Closed-form bounds for [8]dendralene in the Hubbard model

The molecule is C₁₆H₁₈, with the SMILES C=CC(=C)C(=C)C(=C)C(=C)C(=C)C(=C)C=C. Its 16 carbons, numbered in that order, have one π orbital each, and the 15 bonds are 1–2–3–4, 5–6, 7–8, 9–10, 11–12, 13–14, 15–16, 3–5, 5–7, 7–9, 9–11, 11–13 and 13–15. The Hamiltonian is H = −t Σ hᵢⱼ + U Σ nᵢ↑nᵢ↓, where hᵢⱼ = Σσ (c†ᵢσ cⱼσ + h.c.) hops along a bond. Here t = 1 and U = 2.4, so energies are in units of t.

We bracket E₀, the lowest energy of this finite lattice model with 16 π electrons, from the bond graph and its spectrum. Working figures are rounded, while bounds come from interval arithmetic.

Bounds are rounded outwards (lower ones down, upper ones up), and working figures to the nearest. Gaps and percentages come from the printed bounds, and a percentage after “at least” is rounded down.

The graph is bipartite, with the eight atoms 1, 3, 6, 7, 10, 11, 14 and 15 on one sublattice and eight on the other, so by Lieb's theorem the ground state has spin 0. Its adjacency matrix A has no zero eigenvalues, and the eigenvalues are ±x, where y = x² solves y⁸ − 15y⁷ + 85y⁶ − 231y⁵ + 321y⁴ − 231y³ + 85y² − 15y + 1 = 0. So x = 2.3119, 2.0257, 1.6180, 1.1886, 0.8413, 0.6180, 0.4936 and 0.4325. Dropping the repulsion gives E₀ ≥ −2Σx ≥ −19.060.

At half filling the repulsion equals 1.2Σ(nᵢ − 1)². Shared equally among each atom's bonds, it leaves 15 dimers, whose lowest states are singlets at w/2 − √(w²/4 + 4), with w the mean of 2.4/degree over the two ends.

degrees | bonds | w | energy ≥
1 and 2 | 2 | 9/5 | −1.2932
1 and 3 | 6 | 8/5 | −1.3541
2 and 3 | 2 | 1 | −1.5616
3 and 3 | 5 | 4/5 | −1.6397

These add up to −22.0327, worse than dropping the repulsion. Give each atom all of its repulsion and half of each hop. Its d neighbours act as one orbital with hopping √d/2, so that star's lowest energy is 0.6 − √(0.36 + d). With eight of degree 1, two of degree 2 and six of degree 3, E₀ ≥ −8×0.5662 − 2×0.9363 − 6×1.2331 = −13.8008.

Langer and Mattis's bound splits H − 9.6 by spin, into two copies of Tσ + 0.6Σsᵢ(nᵢσ − ½), where Tσ is one spin's hopping and sᵢ = 2nᵢ,−σ − 1 = ±1 is conserved. With s the diagonal matrix of those signs, each is at least −½tr√(A² + 0.36 − 0.6(As + sA)). Changing sign on one sublattice reverses only the last term, so by concavity it can be dropped:
E₀ ≥ 9.6 − tr√(A² + 0.36) ≈ 9.6 − 2(2.3885 + 2.1127 + 1.7257 + 1.3315 + 1.0333 + 0.8614 + 0.7769 + 0.7396) = −12.3392, and the certified bound is E₀ ≥ −12.340.

For upper bounds, let the two spins fill the negative levels of −A with opposite staggered potentials ±Δ. At Δ = 0.7, with ω = √(x² + Δ²), each eigenvalue ±x contributes −x²/ω to the hopping energy and Δ/ω to the total staggered moment.

x | eigenvalues | ω | x²/ω | Δ/ω
2.3119 | 2 | 2.4155 | 2.2127 | 0.2898
2.0257 | 2 | 2.1432 | 1.9146 | 0.3266
1.6180 | 2 | 1.7629 | 1.4850 | 0.3971
1.1886 | 2 | 1.3794 | 1.0242 | 0.5075
0.8413 | 2 | 1.0944 | 0.6467 | 0.6396
0.6180 | 2 | 0.9338 | 0.4090 | 0.7496
0.4936 | 2 | 0.8565 | 0.2845 | 0.8173
0.4325 | 2 | 0.8228 | 0.2273 | 0.8508

The hopping energy is −16.4080, and the moment per atom is m = 0.57229. Each atom's double occupancy is (1 − mᵢ²)/4, and uneven moments only lower the total, so this spin-density wave's repulsion is at most 9.6(1 − m²) ≈ 6.4558, and E₀ ≤ −9.952. A self-consistent unrestricted determinant reaches −10.096, with |n↑ − n↓| = 0.71 (4, 14), 0.70 (6, 8, 10, 12), 0.64 (1, 16), 0.47 (2, 15), 0.41 (5, 7, 9, 11) and 0.40 (3, 13) on the atoms in brackets.

The free determinant Φ can also be mixed with Σ(nᵢ↑ − ½)(nᵢ↓ − ½)Φ. Φ's bond orders pᵢⱼ = (sign A)ᵢⱼ are 0.906 (1–2), 0.413 (2–3), 0.825 (3–4), 0.377 (3–5), 0.836 (5–6), 0.382 (5–7), 0.834 (7–8) and 0.381 (7–9) up to symmetry. Before rounding, they have Σp⁴ = 4.550 over all pairs and Σp³ = 5.360 over bonds. By Wick's theorem the new state has norm² v = (16 + 2×4.550)/16 = 1.569, and lies (19.059 + 2×5.360)/(4v) = 4.745 above Φ. This two-state mixture has about −9.459 + 2.3725 − √(2.3725² + 5.76v), and gives E₀ ≤ −10.916.

With the two-state mixture, −12.340 ≤ E₀ ≤ −10.916, a gap of 13% of that state's binding energy from separate atoms. A matrix-product state of bond dimension 200 reaches −11.616, so at least 49% of that gap is on the upper side. Redoing the closed-form constructions at other U, with Δ retuned (to 0, the free determinant, for U ≤ 1), gives:

U | E₀ ≥ | ≤ spin-density wave | ≤ two-state mixture | gap to the best of these
0.5 | −17.207 | −17.059 | −17.140 | 0.39%
1 | −15.632 | −15.059 | −15.369 | 1.7%
2 | −13.145 | −11.168 | −12.137 | 8.3%
4 | −9.842 | −6.793 | −6.230 | 45%
8 | −6.345 | −3.649 | 5.017 | 74%
16 | −3.561 | −1.862 | 27.134 | 91%